Choosing N-representability conditions beyond P, Q and G: 4 electrons in 8 orbitals of Be₃ as a straight chain with spacing 2.50 Å

Be₃, as a straight chain with spacing 2.50 Å. It lies along z. We keep 4 electrons in 8 localized RHF/6-31G orbitals, and freeze the other 8. Filled in the mean field: 1 = σ(Be1–Be2), 2 = π(Be1–Be2–Be3). Empty: 3 = p(Be1), 4 = pz(Be1), 5 = pz(Be3), 6 = π*(Be1–Be2), 7 = π*(Be2–Be3), 8 = σ*(Be1–Be2).

H = Σ h_pq E_pq + ½ Σ (pq|rs)(E_pq E_rs − δ_qr E_ps), where E_pq = a_p†a_q + b_p†b_q, and a and b annihilate up and down electrons. Our bounds are for this finite model, defined by these rounded integrals, with h_pq = h_qp, (pq|rs) = (qp|rs) = (rs|pq) and all others zero. Repulsion integrals under 8 were replaced by their mean field. All energies are in millihartree.
h11 = −1111, h22 = −793, h33 = −865, h44 = −848, h55 = −498, h66 = −816, h77 = −566, h88 = −850, h14 = −88, h15 = −13, h18 = 29, h26 = −37, h27 = −125, h45 = 18, h48 = 100, h58 = −10, h67 = −25
(11|11) = 342, (11|22) = 224, (11|33) = 322, (11|44) = 320, (11|55) = 116, (11|66) = 298, (11|77) = 157, (11|88) = 330, (22|22) = 232, (22|33) = 190, (22|44) = 186, (22|55) = 186, (22|66) = 219, (22|77) = 219, (22|88) = 259, (33|33) = 371, (33|44) = 339, (33|55) = 98, (33|66) = 293, (33|77) = 126, (33|88) = 270, (44|44) = 403, (44|55) = 94, (44|66) = 299, (44|77) = 122, (44|88) = 261, (55|55) = 403, (55|66) = 122, (55|77) = 299, (55|88) = 146, (66|66) = 302, (66|77) = 158, (66|88) = 282, (77|77) = 302, (77|88) = 203, (88|88) = 406
(12|12) = 27, (13|13) = 57, (14|14) = 57, (16|16) = 39, (17|17) = 8, (18|18) = 68, (26|26) = 57, (27|27) = 57, (28|28) = 18, (34|34) = 22, (36|36) = 15, (38|38) = 23, (46|46) = 17, (48|48) = 10, (57|57) = 17, (67|67) = 14, (68|68) = 28, (78|78) = 12
(11|14) = 38, (11|15) = 13, (11|18) = 19, (11|26) = 41, (11|27) = 57, (11|48) = 18, (11|58) = 11, (22|14) = 25, (22|18) = −24, (22|26) = −24, (22|27) = 24, (22|67) = −17, (33|15) = 16, (33|18) = 62, (33|26) = 65, (33|27) = 43, (33|48) = 12, (33|58) = 12, (44|14) = −23, (44|15) = 15, (44|18) = 57, (44|26) = 70, (44|27) = 42, (44|48) = 8, (44|58) = 11, (55|14) = 13, (55|15) = −15, (55|18) = −19, (55|26) = −42, (55|27) = −70, (55|58) = −11, (66|15) = 12, (66|18) = 31, (66|26) = 42, (66|27) = 48, (66|48) = 10, (77|14) = 21, (77|18) = −33, (77|26) = −48, (77|27) = −42, (77|58) = −8, (88|14) = 53, (88|15) = 8, (88|18) = −48, (88|26) = −11, (88|27) = 71, (88|48) = 16, (88|67) = −31
(12|16) = 21, (12|17) = 13, (12|68) = 25, (12|78) = −10, (13|38) = 34, (14|18) = −12, (14|26) = −11, (14|27) = 10, (14|48) = 17, (16|28) = 14, (16|46) = −9, (16|68) = 24, (17|68) = 12, (17|78) = −8, (18|26) = 47, (18|27) = −12, (18|48) = 8, (18|67) = 21, (23|36) = 8, (24|46) = 8, (25|57) = −8, (26|67) = 19, (27|67) = −19, (28|78) = 13, (68|78) = −9

How cheaply can we bound the energy E of the lowest singlet to within 0.3? The variational 2-RDM (two-electron reduced density matrix) lower bound, or bootstrap, is a semidefinite program. Its unknowns are the one- and two-body moments (expectation values), and it minimizes ⟨H⟩ under conditions that the true state meets. The moments that it finds, the minimizer, need not be those of any state. They can be taken real, and averaged over spin rotations and the changes of orbitals' signs that leave H unchanged. We start with the sum rules ⟨N⟩ = 4, ⟨E_pq N⟩ = 4⟨E_pq⟩ and ⟨S²⟩ = 0, and with ⟨O†O⟩ ≥ 0 for every O that removes two electrons (the P condition), adds two (Q) or moves one (G). At each step we try further conditions, going on to larger ones, up to a limit, if none gains much. We shortlist them by their results, and from that list keep the cheapest that meets the target, or else the cheapest that gains at least three quarters as much as the best.

For orbital 1, say, n1 = E11, q1 = n1 − 1, S1 is its spin, and z1, s1 and d1 project on zero, single and double occupation. A configuration lists the number of electrons in each orbital. The upper bound comes from a trial state, here the lowest singlet eigenvector, at −2530.429. Its main configurations, with their weights rounded down, are 21010000 42.2%, 21000001 17.5%, 20010010 11.6%, 20000011 7.2%, 20010100 6.2%, 11010001 3.1%. Numbers are computed in floating point unless they are called proved. Proved bounds are rounded outwards. Unproved energies and gains can be off by 1 in their last digit, as we round them so that they add up. Working uses the printed numbers, an expectation value given without working uses the unrounded moments, and a 0 may be a small number rounded.

Step 1. P, Q and G give −2536.266, which leaves a gap of 5.837. We show a few of the moments, rounded, in units of 10⁻⁴. We mostly pick ones that differ a lot from the trial state's, or that a test below depends on.
moment | meaning | trial state | minimizer
d3 | p(Be1) doubly occupied | 108 | 146
z1 | σ(Be1–Be2) empty | 220 | 367
S1·S2 | spin correlation of σ(Be1–Be2) and π(Be1–Be2–Be3) | −366 | −230
S2·S3 | spin correlation of π(Be1–Be2–Be3) and p(Be1) | 0 | −22
S3·S8 | spin correlation of p(Be1) and σ*(Be1–Be2) | 0 | 16
E31² | a pair from σ(Be1–Be2) to p(Be1) | −1639 | −2037
E81² | a pair from σ(Be1–Be2) to σ*(Be1–Be2) | −851 | −1114
Against the trial state, the minimizer changes the terms of H that move no electrons by +0.30. Among the others, it saves most on moving a pair from σ(Be1–Be2) to p(Be1) (−2.27), then a pair from σ(Be1–Be2) to σ*(Be1–Be2) (−1.78), then a pair from σ(Be1–Be2) to pz(Be1) (−1.70).

To find the numbered tests, we scan thousands of simple inequalities at the minimizer, and pick a few that it breaks, favouring short ones with a large estimated gain.

(1) An odd number of electrons in π(Be1–Be2–Be3) leaves a net spin. With Y = q2 and T = S2 + 2 S3, Y + 2Tz is odd, so its square is at least 1, and averaging over rotations gives 3Y² + 4T² ≥ 3.
⟨Y²⟩ = ⟨1 − s2⟩ = 10000 − 6703 = 3297
⟨T²⟩ = ⟨¾ s2 + 3 s3 + 4 S2·S3⟩ = ¾(6703) + 3(8) + 4(−22) ≈ 4963
⟨3Y² + 4T² − 3⟩ = 3(3297) + 4(4963) − 30000 = −257, which is impossible. The trial state gives 0.

(2) W = S2·S3 − 3 S3·S8 vanishes unless p(Be1) has an unpaired electron. If only orbital 2 has one too, W ≥ −¾, and if only 8 has, W ≥ −¾. If both have, W is −½ in the quartet and ½ ± ½√13 in the doublets. So, rounding down, W ≥ −(11/8) s3.
⟨(11/8) s3 + S2·S3 − 3 S3·S8⟩ = (11/8)(8) + (−22) − 3(16) = −59, which is impossible. The trial state gives 0.

(3) The spin of σ*(Be1–Be2) can couple to p(Be1) only while that holds one electron, and S3·S8 is −¾ in a singlet and ¼ in a triplet. So S3·S8 ≤ ¼ s3.
⟨¼ s3 − S3·S8⟩ = ¼(8) − 16 = −14, which is impossible. The trial state gives 0.

Erdahl's T1 condition is ⟨O†O + OO†⟩ ≥ 0 for any sum O of products of three annihilators. The three-body terms cancel. T2 is like T1, but for products of a creator followed by two annihilators. Braces limit O to some orbitals. Three sets in braces give the orbitals for each of O's three factors. Doublet or quartet limits O to that spin. The Brillouin conditions are ⟨[H, E_pq]⟩ = 0, which holds in any eigenstate.
A condition's cost is its number of Lagrange multipliers: one for an equation or inequality, and r(r + 1)/2 for each spin block with r rows, which makes 6304 for P, Q and G. Its least eigenvalue is that of its matrix at the current minimizer, in the moments' units, with a row for each distinct product of operators. Its gain is the rise in the bound when we add it and solve again.
To search for good orbitals for a type of condition, we estimate the gains of many choices, solve with up to three of the most promising, and list the best. Other candidates may just take the orbitals of a numbered test. In all we solve with 21 conditions, and list 12. From a long list like this one we also drop some at random, but never the best of all.
condition | cost | least eigenvalue | gain
(1) alone | 1 | – | 0.020
(3) alone | 1 | – | 0.053
Brillouin conditions | 28 | – | 0.000
(1) for every choice of orbitals | 56 | – | 0.028
(3) for every choice of orbitals | 56 | – | 0.054
T1 on {1,2,3,4} | 220 | 63 | 0.000
(2) for every choice of orbitals | 336 | – | 0.067
doublet T2 on {1,4,8} | 378 | −89 | 0.361
T2 on {1,4,8} | 423 | −89 | 0.385
T2 on {1,4,5,8}†{1,8}{4,8} | 484 | −81 | 0.313
T2 on {1,4,7,8} | 2380 | −96 | 0.739
quartet T2 on {1,4,5,6,7,8}†{1,4,6,7,8}{2,4,6,7,8} | 4095 | −74 | 1.604
Nothing comes from the Brillouin conditions, since P, Q and G are the same in any orbitals, so that no rotation of the minimizer can lower its energy. We keep quartet T2 on {1,4,5,6,7,8}†{1,4,6,7,8}{2,4,6,7,8}, and the gap falls to 4.233.

Step 2.
moment | meaning | trial state | minimizer
d3 | p(Be1) doubly occupied | 108 | 144
n5 | electrons in pz(Be3) | 66 | 245
S1·S2 | spin correlation of σ(Be1–Be2) and π(Be1–Be2–Be3) | −366 | −251
S2·S3 | spin correlation of π(Be1–Be2–Be3) and p(Be1) | 0 | −33
E31² | a pair from σ(Be1–Be2) to p(Be1) | −1639 | −2005

(4) The spin of p(Be1) can't pair fully with π(Be1–Be2–Be3), π*(Be1–Be2) and π*(Be2–Be3) at once. They have spin j ≤ 3/2, and its product with a spin ½ is at least −(j + 1)/2. So S3·(S2 + S6 + S7) ≥ −(5/4) s3.
⟨(5/4) s3 + S2·S3 + S3·S6 + S3·S7⟩ = (5/4)(20) + (−33) + (−7) + (−10) = −25, which is impossible. The trial state gives 0.

(5) W = 2 S2·S3 + S3·S7 vanishes unless p(Be1) has an unpaired electron. If only orbital 2 has one too, W ≥ −3/2, and if only 7 has, W ≥ −¾. If both have, W is ¾ in the quartet and −¾ ± ½√3 in the doublets. So, rounding down, W ≥ −(13/8) s3.
⟨(13/8) s3 + 2 S2·S3 + S3·S7⟩ = (13/8)(20) + 2(−33) + (−10) = −43.5, which is impossible. The trial state gives 0.

T2′ extends T2 by letting each of its two squares add its own single annihilators, on any of the same orbitals, to O. We can ask that a few orbitals have a positive reduced density matrix, with only the electron numbers and spins that the other orbitals can complete. Its higher moments are new unknowns, shared with any other condition on those orbitals. A density matrix has a row for each allowed state. Higher moments are chosen to make the least eigenvalue as large as possible, even where kept conditions share them.
We solve with 20 conditions, and list 12.
condition | cost | least eigenvalue | gain
(4) alone | 1 | – | 0.063
density matrix of {2,3,7} | 91 | −2.4 | 0.083
(5) for every choice of orbitals | 336 | – | 0.051
density matrices of {1,3,8}, {1,4,8}, {2,3,6} and {2,3,7} | 364 | −4.9 | 0.591
density matrix of {2,3,6,7} | 507 | −1.6 | 0.261
density matrix of {1,4,5,8} | 507 | −3.3 | 0.705
density matrices of {1,3,4,8} and {1,4,5,8} | 1014 | −3.6 | 0.938
T2 on {1,4,7,8} | 2380 | −30 | 0.103
T2 on {1,4,5,7,8} | 9150 | −50 | 0.452
T2′ on {1,2,4,5,8}†{1,2,3,4,8}{1,2,3,4,8} | 10728 | −128 | 0.560
all of T1 | 15792 | −45 | 0.583
quartet T2 | 25200 | −56 | 1.500
The last addition has cut the gain of T2 on {1,4,7,8} from 0.739 to 0.103. We keep quartet T2, and the gap falls to 2.733.

Step 3.
moment | meaning | trial state | minimizer
n5 | electrons in pz(Be3) | 66 | 192
q2n5 | excess electrons in π(Be1–Be2–Be3) times electrons in pz(Be3) | −16 | −119
S1·S2 | spin correlation of σ(Be1–Be2) and π(Be1–Be2–Be3) | −366 | −290
E31² | a pair from σ(Be1–Be2) to p(Be1) | −1639 | −1877
E41² | a pair from σ(Be1–Be2) to pz(Be1) | −406 | −572

condition | cost | least eigenvalue | gain
Brillouin conditions | 28 | – | 0.000
density matrices of {1,3,4,8} and {1,4,5,8} | 1014 | −1.8 | 0.491
all of T1 | 15792 | −33 | 0.290
doublet T2 on {1,2,4,6,7,8}†{1,4,6,7,8}{1,2,4,6,7,8} | 22155 | −27 | 0.406
T2 on {1,2,4,6,7,8}†{1,2,4,6,8}{1,2,4,6,7,8} | 26250 | −28 | 0.420
T2 on {1,2,3,4,5,6,7,8}†{1,2,3,4,6,8}{1,2,3,4,6,8} | 48876 | −40 | 0.703
doublet T2 on {1,2,3,4,6,7,8}†{1,2,3,4,6,7}{1,3,4,6,7,8} | 54285 | −37 | 0.978
We keep doublet T2 on {1,2,3,4,6,7,8}†{1,2,3,4,6,7}{1,3,4,6,7,8}, and the gap falls to 1.755.

Step 4.
moment | meaning | trial state | minimizer
n5 | electrons in pz(Be3) | 66 | 223
q2n5 | excess electrons in π(Be1–Be2–Be3) times electrons in pz(Be3) | −16 | −133
S4·S5 | spin correlation of pz(Be1) and pz(Be3) | −6 | −48
E51 | an electron from σ(Be1–Be2) to pz(Be3) | −810 | −925
E41² | a pair from σ(Be1–Be2) to pz(Be1) | −406 | −521
Against the trial state, the minimizer changes the terms of H that move no electrons by +0.33. Among the others, it saves most on moving an electron from σ(Be1–Be2) to pz(Be3) (−0.83), then a pair from σ(Be1–Be2) to pz(Be1) (−0.66), then a pair from σ(Be1–Be2) to p(Be1) (−0.56).

condition | cost | least eigenvalue | gain
density matrices of {1,2,3,4} and {1,4,5,8} | 1014 | −1.0 | 0.258
all of T1 | 15792 | −14 | 0.110
T2 on {1,2,3,4,5,6,7,8}†{1,2,3,4,6,8}{1,2,3,4,6,8} | 48876 | −11 | 0.092
T2 on {1,2,4,5,6,7,8}†{1,2,4,6,8}{1,2,4,5,6,7,8} | 59640 | −19 | 0.392
We keep T2 on {1,2,4,5,6,7,8}†{1,2,4,6,8}{1,2,4,5,6,7,8}, and the gap falls to 1.363.

Step 5.
moment | meaning | trial state | minimizer
n3 | electrons in p(Be1) | 216 | 273
n5 | electrons in pz(Be3) | 66 | 162
S4·S5 | spin correlation of pz(Be1) and pz(Be3) | −6 | −30
E51 | an electron from σ(Be1–Be2) to pz(Be3) | −810 | −883
E31² | a pair from σ(Be1–Be2) to p(Be1) | −1639 | −1794

condition | cost | least eigenvalue | gain
density matrices of {1,2,3,4} and {1,2,3,5} | 1014 | −0.39 | 0.080
density matrices of {1,2,3,4} and {1,4,5,8} | 1014 | −0.45 | 0.141
all of T1 | 15792 | −6.1 | 0.038
T2 on {1,2,3,4,5,6} | 27531 | 1.4 | 0.000
We keep the density matrices of {1,2,3,4} and {1,4,5,8}, and the gap falls to 1.222.

In one more step we solve with 6 conditions, but the one that we would keep narrows the gap by only 2%. We stop without it.

These five additions cost 144234, and fall short of the target. Leaving out each addition in turn would lose 0.000, 0.013, 0.297, 0.275 and 0.141. For comparison, P, Q and G would leave 4.847 with all of T1 at a cost of 15792, or 0.287 with all of T2′ at a cost of 164856.

For the conditions that we kept, the Lagrange multipliers write H as a constant plus terms with nonnegative expectation values (a sum-of-squares certificate, too long to print). Rounding them and the trial state, checking in exact arithmetic and rounding the result outwards proves −2531.651 ≤ E ≤ −2530.428.
Evaluating the certificate in the trial state shows where the remaining gap is, rounded so as to add up: 0.142 in P, 0.046 in Q, 0.171 in G, 0.092 in quartet T2, 0.350 in doublet T2 on {1,2,3,4,6,7,8}†{1,2,3,4,6,7}{1,3,4,6,7,8}, 0.377 in T2 on {1,2,4,5,6,7,8}†{1,2,4,6,8}{1,2,4,5,6,7,8} and 0.044 in the density matrices of {1,2,3,4} and {1,4,5,8}. The other condition has under 0.001.